The order of the low levels of two electrons on six charges 1/2 (line, R = 3 bohr)

Two electrons move in the continuum around fixed point charges: X(1), X(2), X(3), X(4), X(5) and X(6) lie on a line in that order, with spacing R, where R = 3. In atomic units Ĥ = h₁ + h₂ + 1/r₁₂, with h = −∇²/2 − (1/2)/r_X(1) − (1/2)/r_X(2) − (1/2)/r_X(3) − (1/2)/r_X(4) − (1/2)/r_X(5) − (1/2)/r_X(6). Energies omit the Coulomb energy among the centres, 5·(1/4)/3 + 4·(1/4)/6 + 3·(1/4)/9 + 2·(1/4)/12 + (1/4)/15 = 0.725. The point group is D∞h, of whose rotations about the z axis only multiples of 45° are used to sort the states. Levels are numbered 1¹Σg⁺, 2¹Σg⁺, … in each sector. How much of their order can be proved?

Bounds are rounded outwards (lower ones down, upper ones up). Gaps come from the printed numbers.

The states of h below −0.222 are counted by the eigenvalues above 1 of its Birman–Schwinger kernel. Expanding that in 1224 Sturmians, with a bound on the rest, shows that eigenvalue number 24 is at most 0.986, so there are only 23: 5×σg + 4×σu + 3×πu + 2×πg + δg + δu. Gaussian orbitals |i⟩ approximate those, and 2×σg + σu + πg more allow for correlation. Bounds on their residuals prove h ≥ Σ eᵢ|i⟩⟨i| − 0.222(1 − P), where P projects on all 28. These are the main ones used below, with their radius about the centre of charge, their mean inverse distance from each kind of centre (which shows where they sit) and their e:

orbital | √⟨r²⟩ | ⟨1/r_X(1)⟩ | ⟨1/r_X(2)⟩ | ⟨1/r_X(3)⟩ | e
1σg | 3.22 | 0.15 | 0.28 | 0.46 | −0.6982
1σu | 4.78 | 0.20 | 0.36 | 0.30 | −0.6281
2σg | 5.70 | 0.25 | 0.31 | 0.27 | −0.5487
2σu | 6.37 | 0.28 | 0.23 | 0.28 | −0.4604
1πu | 4.7 | 0.13 | 0.19 | 0.26 | −0.4178

Without repulsion a configuration has its bare energy, the sum of its e. A state with an electron outside P is only known to lie above −0.6982 − 0.222 = −0.9202, a ceiling on every bound from these orbitals. Bazley's projection restores part of the repulsion: by Cauchy–Schwarz, 1/r₁₂ is at least the operator that is (Q r₁₂ Q)⁻¹ on a set Q of configurations and 0 elsewhere, so that replacement lowers every level. Here Q holds all 784 products, and the true Ĥ in the same space gives upper bounds (46 s). Each gap is relative to the level's distance below the one-electron ion at −0.698.

level | leading configuration (uncertified) | its bare energy | lower | upper | gap
1¹Σg⁺ | (1σg)² 51% | −0.6982 − 0.6982 = −1.3964 | −1.178 | −1.175 | 0.63%
1³Σu⁺ | 1σg 1σu 87% | −0.6982 − 0.6281 = −1.3263 | −1.172 | −1.169 | 0.64%
1¹Σu⁺ | 1σg 1σu 55% | −0.6982 − 0.6281 = −1.3263 | −1.093 | −1.089 | 1.0%
1³Σg⁺ | 1σg 2σg 88% | −0.6982 − 0.5487 = −1.2469 | −1.084 | −1.081 | 0.78%
2¹Σg⁺ | (1σg)² 29% | −0.6982 − 0.6982 = −1.3964 | −1.059 | −1.052 | 2.0%
2³Σu⁺ | 1σu 2σg 72% | −0.6281 − 0.5487 = −1.1768 | −1.031 | −1.028 | 0.91%
3¹Σg⁺ | 1σg 2σg 36% | −0.6982 − 0.5487 = −1.2469 | −1.004 | −0.999 | 1.7%
3³Σu⁺ | 1σg 2σu 79% | −0.6982 − 0.4604 = −1.1586 | −0.991 | −0.987 | 1.4%
2¹Σu⁺ | 1σg 1σu 26% | −0.6982 − 0.6281 = −1.3263 | −0.971 | −0.962 | 3.4%
1³Πu | 1σg 1πu 77% | −0.6982 − 0.4178 = −1.1160 | −0.940 | −0.937 | 1.3%
2³Σg⁺ | 1σu 2σu 68% | −0.6281 − 0.4604 = −1.0885 | −0.936 | −0.931 | 2.1%
4¹Σg⁺ | (2σg)² 24% | −0.5487 − 0.5487 = −1.0974 | −0.934 | −0.926 | 3.5%
1¹Πu | 1σg 1πu 63% | −0.6982 − 0.4178 = −1.1160 | −0.927 | −0.923 | 1.8%

The same calculation puts every other level at −0.921 or above, so exactly 6·1 + 1·2 + 5·3 + 1·6 = 29 states lie lower, counting each level's spin and spatial degeneracy. The proved order is 1¹Σg⁺ < 1³Σu⁺ < 1¹Σu⁺ < 1³Σg⁺ < 2¹Σg⁺ < 2³Σu⁺ < 3¹Σg⁺ < 3³Σu⁺ < 2¹Σu⁺ < 1³Πu < {2³Σg⁺, 4¹Σg⁺, 1¹Πu}, with chains of overlapping enclosures in braces. Within braces, 2³Σg⁺ lies below 1¹Πu. Repulsion puts 2³Σg⁺ below 1¹Πu, although 1σu 2σu starts 0.0275 above 1σg 1πu.

Separate Temple–Lehmann bounds with correlated Gaussians narrow 1¹Σg⁺ to [−1.1757334, −1.1757182], 1³Σu⁺ to [−1.17008860, −1.17007902], 1¹Σu⁺ to [−1.0903943, −1.0903682], 2¹Σg⁺ to [−1.05491, −1.05449] and 3¹Σg⁺ to [−1.00184, −1.00088].

Where one configuration makes up at least half of both a triplet and a singlet of the same symmetry, the best of these enclosures test Hund's rule. The means are those of the pure configuration in each spin:

configuration | levels | ⟨r₁₂⟩ | ⟨1/r₁₂⟩ | singlet − triplet | lower level
1σg 1σu | 1³Σu⁺, 1¹Σu⁺ | 6.48, 3.92 | 0.180, 0.346 | [0.07968472, 0.07972040] | triplet
1σg 1πu | 1³Πu, 1¹Πu | 5.57, 4.95 | 0.211, 0.263 | [0.010, 0.017] | triplet